The hyperfine ground state of an organic radical with 21 nuclei

A spin 1/2, S₁, has H = Σ A S₁·I (model values, MHz) with 1 × ¹⁹F (I = 1/2, A = 15), 3 × ¹⁹F (I = 1/2, A = 12), 3 × ¹⁹F (I = 1/2, A = 5), 3 × ¹H (I = 1/2, A = 4), 9 × ¹⁹F (I = 1/2, A = −1), 1 × ¹H (I = 1/2, A = −2) and 1 × ¹⁴N (I = 1, A = −60). Bound the lowest energy E₀.

Bounds are rounded outwards (lower ones down, upper ones up), term by term in the sums for δ. Errors come from the printed bounds.

E₀ is at least the sum of the minima of H's parts, and for spins a ≤ b a dot product lies between −a(b+1) and ab. Nucleus by nucleus, E₀ ≥ −15×(1/2)×(1/2 + 1) − 3×12×(1/2)×(1/2 + 1) − 3×5×(1/2)×(1/2 + 1) − 3×4×(1/2)×(1/2 + 1) − 9×1×(1/2)×(1/2) − 2×(1/2)×(1/2) − 60×(1/2)×1 = −91.25.

Call the groups' total spins S₂ to S₈. A star of bonds has no sign problem, so by Perron–Frobenius the ground state has each at its largest size, K = 1/2 for S₂, 3×1/2 = 3/2 for S₃, 3×1/2 = 3/2 for S₄, 3×1/2 = 3/2 for S₅, 9×1/2 = 9/2 for S₆, 1/2 for S₇ and 1 for S₈. Lieb–Mattis gives its total spin, S = |1/2 + 3/2 + 3/2 + 3/2 − 9/2 − 1/2 − 1 − 1/2| = 3/2. The collinear state gives E₀ ≤ −(1/2)×(15×1/2 + 12×3/2 + 5×3/2 + 4×3/2 + 1×9/2 + 2×1/2 + 60×1) = −52.25, and group by group E₀ ≥ −15×(1/2)×(1/2 + 1) − 12×(1/2)×(3/2 + 1) − 5×(1/2)×(3/2 + 1) − 4×(1/2)×(3/2 + 1) − 1×(1/2)×(9/2) − 2×(1/2)×(1/2) − 60×(1/2)×1 = −70.25.

Slice the couplings into nested layers, each with one coupling to a sum of spins S(…):
  3 S₁·S₂ ≥ −3×(1/2)×(1/2 + 1) = −2.25
  7 S₁·S(2,3) ≥ −7×(1/2)×(2 + 1) = −10.5
  S₁·S(2,3,4) ≥ −1×(1/2)×(7/2 + 1) = −2.25
  4 S₁·S(2,3,4,5) ≥ −4×(1/2)×(5 + 1) = −12
  −S₁·S₆ ≥ −1×(1/2)×(9/2) = −2.25
  −2 S₁·S₇ ≥ −2×(1/2)×(1/2) = −0.5
  −60 S₁·S₈ ≥ −60×(1/2)×1 = −30
So E₀ ≥ −59.75.

The negative couplings give at least −32.75, and the positive ones can be treated better. For spin 1/2 and A > 0 the ground state has every group up and the central spin down, mixed with single flip-flops. Its energy is −ΣAK/2 − δ, where the secular equation reads δ = Σ A²K/(2ΣAK + 2δ − A). Here 2ΣAK = 78 and A²K = 15²×1/2 = 112.5, 12²×3/2 = 216, 5²×3/2 = 37.5, 4²×3/2 = 24. The right side falls with δ, so upper and lower bounds alternate, starting from half the largest A:
  δ ≤ 7.5 gives δ ≥ 112.5/78 + 216/81 + 37.5/88 + 24/89 ≥ 1.442 + 2.666 + 0.426 + 0.269 = 4.803
  δ ≥ 4.803 gives δ ≤ 112.5/72.606 + 216/75.606 + 37.5/82.606 + 24/83.606 ≤ 1.55 + 2.857 + 0.454 + 0.288 = 5.149
  δ ≤ 5.149 gives δ ≥ 112.5/73.298 + 216/76.298 + 37.5/83.298 + 24/84.298 ≥ 1.5348 + 2.831 + 0.4501 + 0.2847 = 5.1006
  δ ≥ 5.1006 gives δ ≤ 112.5/73.2012 + 216/76.2012 + 37.5/83.2012 + 24/84.2012 ≤ 1.5369 + 2.8347 + 0.4508 + 0.2851 = 5.1075
So E₀ ≥ −32.75 − (78/4 + 5.1075) = −57.3575.

From above, couple spins of sizes a and b to c (a ⊗ b → c), step by step. In a coupled state Sᵢ acts as gᵢS(X) (projection theorem), with g = 1 at first. Joining X to Y adds the energy G times the product S(X)·S(Y), where G = Σ A gᵢgⱼ over the bonds between them:
  Align S(1,8) to 3/2: g = 1/3 for spin 1/2 and 2/3 for spin 1, inner bonds −60×0.5 = −30.
  Align S(2,3,4,5) to 5: g = 1/10 for spin 1/2 and 3/10 for spin 3/2.
  Align S(6,7) to 5: g = 1/10 for spin 1/2 and 9/10 for spin 9/2.
  S(1,8) with S(2,3,4,5), 3/2 ⊗ 5 → 7/2: product (15.75 − 3.75 − 30)/2 = −9, G = 15×(1/10)×(1/3) + 12×(3/10)×(1/3) + 5×(3/10)×(1/3) + 4×(3/10)×(1/3) = 2.6, energy −23.4; g scales by (3.75 − 9)/15.75 = −1/3 and 4/3.
  S(1…5,8) with S(6,7), 7/2 ⊗ 5 → 3/2: product (3.75 − 15.75 − 30)/2 = −21, G = −1×(−1/9)×(9/10) − 2×(−1/9)×(1/10) = 11/90, energy −77/30.
So E₀ ≤ −30 − 23.4 − 77/30 = −1679/30, with S = 3/2.

Diagonalizing 1440 states certifies −56.822 ≤ E₀ ≤ −56.821 MHz. Measured from the upper end, and relative to the 4.571 that it gains below the collinear state, the errors are 753% for nuclei, 294% for groups, 64% for layers, 12% for δ and 19% for the coupled state. At total Sᶻ = 3/2, ⟨Sᶻ⟩ ≈ 0.243 for S₁, −0.260 for S₂, −0.809 for S₃, −0.875 for S₄, −0.882 for S₅, 3.271 for S₆, 0.315 for S₇ and 0.497 for S₈.